Choosing moments to bound the energy of a 12-site piece of the triangular lattice in the Hubbard model

The sites, with one orbital each, lie on a triangular grid:

   1               2
 3   4   5   6   7   8
   9      10  11
            12

The 18 nearest-neighbour bonds are 3–4–5–6–7–8, 10–11–12, 1–3, 1–4, 2–7, 2–8, 3–9, 4–9, 5–10, 6–10, 6–11, 7–11 and 10–12. The Hamiltonian is H = −t Σ hᵢⱼ + U Σ nᵢ↑nᵢ↓, where hᵢⱼ = Σσ (c†ᵢσ cⱼσ + h.c.) hops along a bond. Here t = −1 and U = 8, so energies are in units of |t|.

E₀ is the lowest energy of this finite lattice model with 14 electrons. Which of nine families of constraints raise a lower bound on it most cheaply?

Bounds are rounded outwards (lower ones down, upper ones up), and in the table of candidates, shares between 1.5% and 2% are rounded down. Unless stated otherwise, gaps and percentages come from the printed numbers.

The one-electron levels are −2, −1.842, −1.544, −1.404, −1, −0.869, 0, 0.049, 0.699, 1.875, 2.650 and 3.386, so 14 free electrons close a shell below a gap of 0.049, at a total of −17.32. With the interaction, the best determinant found, which breaks spin symmetry with |n↑ − n↓| up to 0.92, gives E₀ ≤ 9.019, and a Lanczos vector of spin 0 over 627,264 determinants gives E₀ ≤ 6.785. Their difference, 2.234, serves as the correlation energy.

A ground state makes the matrix ⟨A†B⟩ positive semidefinite for A, B in any list of operators, and has ⟨A†(Σnᵢ − 14)⟩ = 0, so the least ⟨H⟩ under these conditions is a lower bound. The first list has 1, cᵢσ, nᵢ, nᵢ↑nᵢ↓, cᵢ↑cᵢ↓, the spins Sᵢ and their adjoints. Averaging over spin rotations and the four permutations of the sites that preserve H leaves 347 unknown moments, and the bound is −1.245. No state has the optimal moments found. They make site 5 empty, single and double with probabilities p₀ = 0.000, p₁ = 1.000 and p₂ = 0.000, for which Cauchy–Schwarz limits √(⟨h₄₅⟩² + ⟨h₅₆⟩² + ⟨h₅,₁₀⟩²) to √(8p₁)(√p₀ + √p₂) = 0.00, yet they have √(0.877² + 1.159² + 0.902²) = 1.71.

At site 3 the equations of motion are
  [c₃↑, H] = c₁↑ + c₄↑ + c₉↑ + 8n₃↓c₃↑,
  [n₃↓c₃↑, H] = 8n₃↓c₃↑ + (n₃↓c₁↑ − S⁻₃c₁↓ + c†₁↓c₃↑c₃↓) + (n₃↓c₄↑ − S⁻₃c₄↓ + c†₄↓c₃↑c₃↓) + (n₃↓c₉↑ − S⁻₃c₉↓ + c†₉↓c₃↑c₃↓).
They suggest some of these nine candidates, each taken together with adjoints, spin-rotated images and i ↔ j:
- Hubbard operators: nᵢ↓cᵢ↑ on the 12 sites
- hops: Σσ c†ᵢσ cⱼσ on the 18 bonds
- singlet pairs: cᵢ↑cⱼ↓ − cᵢ↓cⱼ↑ on the 18 bonds
- spin-dressed electrons: Sᶻᵢcⱼ↑ + S⁻ᵢcⱼ↓ on the 18 bonds
- charge-dressed electrons: nᵢcⱼ↑ on the 18 bonds
- electron triples: cᵢ↑cᵢ↓cⱼ↑ on the 18 bonds
- spin-dressed Hubbard operators: Sᶻᵢ(nⱼ↓ − ½)cⱼ↑ + S⁻ᵢ(nⱼ↑ − ½)cⱼ↓ on the 18 bonds
- distant spin dressings: Sᶻᵢcₖ↑ + S⁻ᵢcₖ↓ on the 16 pairs i, k two bonds apart
- two-site density matrices: ρ ⪰ 0 on the 18 bonds

Each round tries every candidate left. The table gives the share of the remaining gap that it closes, and in brackets the moments that it adds. Of those that close at least 2% and a third of the round's largest share, the best per added moment is kept. A row ends when its family is kept, and too large means over 3500 moments. Nothing tried in round 5 reaches 2%, so we stop there. Figures for sets whose bounds aren't printed use unrounded values.

candidate | round 1 | round 2 | round 3 | round 4 | round 5
Hubbard operators | 76% (139) | 66% (95)
hops | 34% (482) | 20% (453) | 0.1% (453) | 0.2% (419) | 1.8% (376)
singlet pairs | 35% (262) | 21% (233) | <0.1% (233) | 0% (233) | 0% (233)
spin-dressed electrons | 0% (659) | 22% (615) | 49% (821)
charge-dressed electrons | 27% (642) | 18% (598) | 7% (804) | 13% (1337) | too large
electron triples | 0% (520) | 0.1% (490) | 0% (490) | 0.2% (456) | 0.1% (456)
spin-dressed Hubbard operators | 0% (723) | 5% (679) | 17% (821) | 33% (1305) | too large
distant spin dressings | 0% (524) | 9% (524) | 30% (684) | 35% (1203)
two-site density matrices | 37% (44)

round | added | moments | largest block | seconds for the kept set | E₀ ≥ | gap/correlation energy
1 | two-site density matrices | 391 | 20 | 0.2 | 1.691 | 228%
2 | Hubbard operators | 486 | 20 | 0.3 | 5.057 | 77%
3 | spin-dressed electrons | 1307 | 49 | 1.5 | 5.896 | 40%
4 | distant spin dressings | 2510 | 74 | 7.4 | 6.210 | 26%

The spin-dressed electrons work together with the two-site density matrices: they raise the bound by under 0.001 in round 1, but by 1.114 in round 2. Once the Hubbard operators are in, the gain from singlet pairs falls from 1.094 to under 0.001. Leaving one family out of the final set multiplies its gap by 1.03 (two-site density matrices), 6.6 (Hubbard operators), 2.1 (spin-dressed electrons) and 1.55 (distant spin dressings).

Here are some uncertified moments of the optima found, beside the symmetry-averaged trial state's. Some spin correlations are left out.

moment | round 1 | round 2 | round 4 | trial state
⟨n₁⟩ | 1.144 | 1.121 | 1.119 | 1.119
⟨n₂⟩ | 1.260 | 1.148 | 1.124 | 1.125
⟨n₃⟩ | 1.204 | 1.163 | 1.214 | 1.218
⟨n₄⟩ | 1.144 | 1.217 | 1.252 | 1.272
⟨n₅⟩ | 1.064 | 1.145 | 1.148 | 1.129
⟨n₁↑n₁↓⟩ | 0.161 | 0.144 | 0.142 | 0.141
⟨n₂↑n₂↓⟩ | 0.282 | 0.177 | 0.151 | 0.153
⟨n₃↑n₃↓⟩ | 0.235 | 0.199 | 0.242 | 0.250
⟨n₄↑n₄↓⟩ | 0.175 | 0.256 | 0.285 | 0.307
⟨n₅↑n₅↓⟩ | 0.097 | 0.171 | 0.181 | 0.167
⟨h₁₃⟩ | −1.010 | −0.834 | −0.737 | −0.718
⟨h₁₄⟩ | −0.882 | −0.774 | −0.659 | −0.651
⟨h₂₇⟩ | −0.959 | −0.725 | −0.662 | −0.634
⟨h₂₈⟩ | −1.072 | −1.067 | −0.963 | −1.001
⟨h₃₄⟩ | −0.865 | −0.721 | −0.823 | −0.840
⟨S₁·S₃⟩ | – | – | −0.249 | −0.251
⟨S₁·S₄⟩ | – | – | −0.151 | −0.141
⟨S₂·S₇⟩ | – | – | −0.115 | −0.080
⟨S₂·S₈⟩ | – | – | −0.497 | −0.524

The mean occupations per one-electron orbital, each rounded on its own, are:

level | round 1 | round 2 | round 4 | trial state
−2.000 | 1.989 | 1.916 | 1.825 | 1.786
−1.842 | 1.991 | 1.966 | 1.877 | 1.865
−1.544 | 1.996 | 1.888 | 1.780 | 1.739
−1.404 | 1.960 | 1.858 | 1.741 | 1.697
−1.000 | 1.796 | 1.682 | 1.606 | 1.625
−0.869 | 1.972 | 1.518 | 1.762 | 1.766
0.000 | 1.019 | 0.938 | 0.978 | 1.000
0.049 | 1.112 | 0.911 | 0.869 | 0.741
0.699 | 0.076 | 0.673 | 0.654 | 0.825
1.875 | 0.036 | 0.313 | 0.370 | 0.391
2.650 | 0.012 | 0.203 | 0.291 | 0.301
3.386 | 0.040 | 0.135 | 0.249 | 0.262

With the multipliers checked in interval arithmetic, the families kept give 6.210 ≤ E₀ ≤ 6.785. For other values of U, here is the bracket with the first list and Hubbard operators, and the share of it that one more family closes.

U | −8 | −2 | 1 | 2 | 4 | 16
E₀ ≤ | −61.406 | −26.546 | −13.438 | −9.891 | −3.597 | 24.478
E₀ ≥ | −62.881 | −27.227 | −13.803 | −10.653 | −5.028 | 22.502
hops | 0% | 0% | 0% | 0% | 0.3% | 1%
singlet pairs | 0% | 0% | 0% | 0% | 0.4% | 2%
spin-dressed electrons | 12% | 28% | 68% | 64% | 57% | 53%
charge-dressed electrons | 38% | 27% | 22% | 17% | 15% | 15%
electron triples | 0% | 0% | 0% | 0% | 0% | 0%
spin-dressed Hubbard operators | 9% | 11% | 8% | 10% | 13% | 29%
distant spin dressings | 5% | 24% | 49% | 40% | 34% | 39%
two-site density matrices | 3% | 0.2% | 1% | 1% | 4% | 19%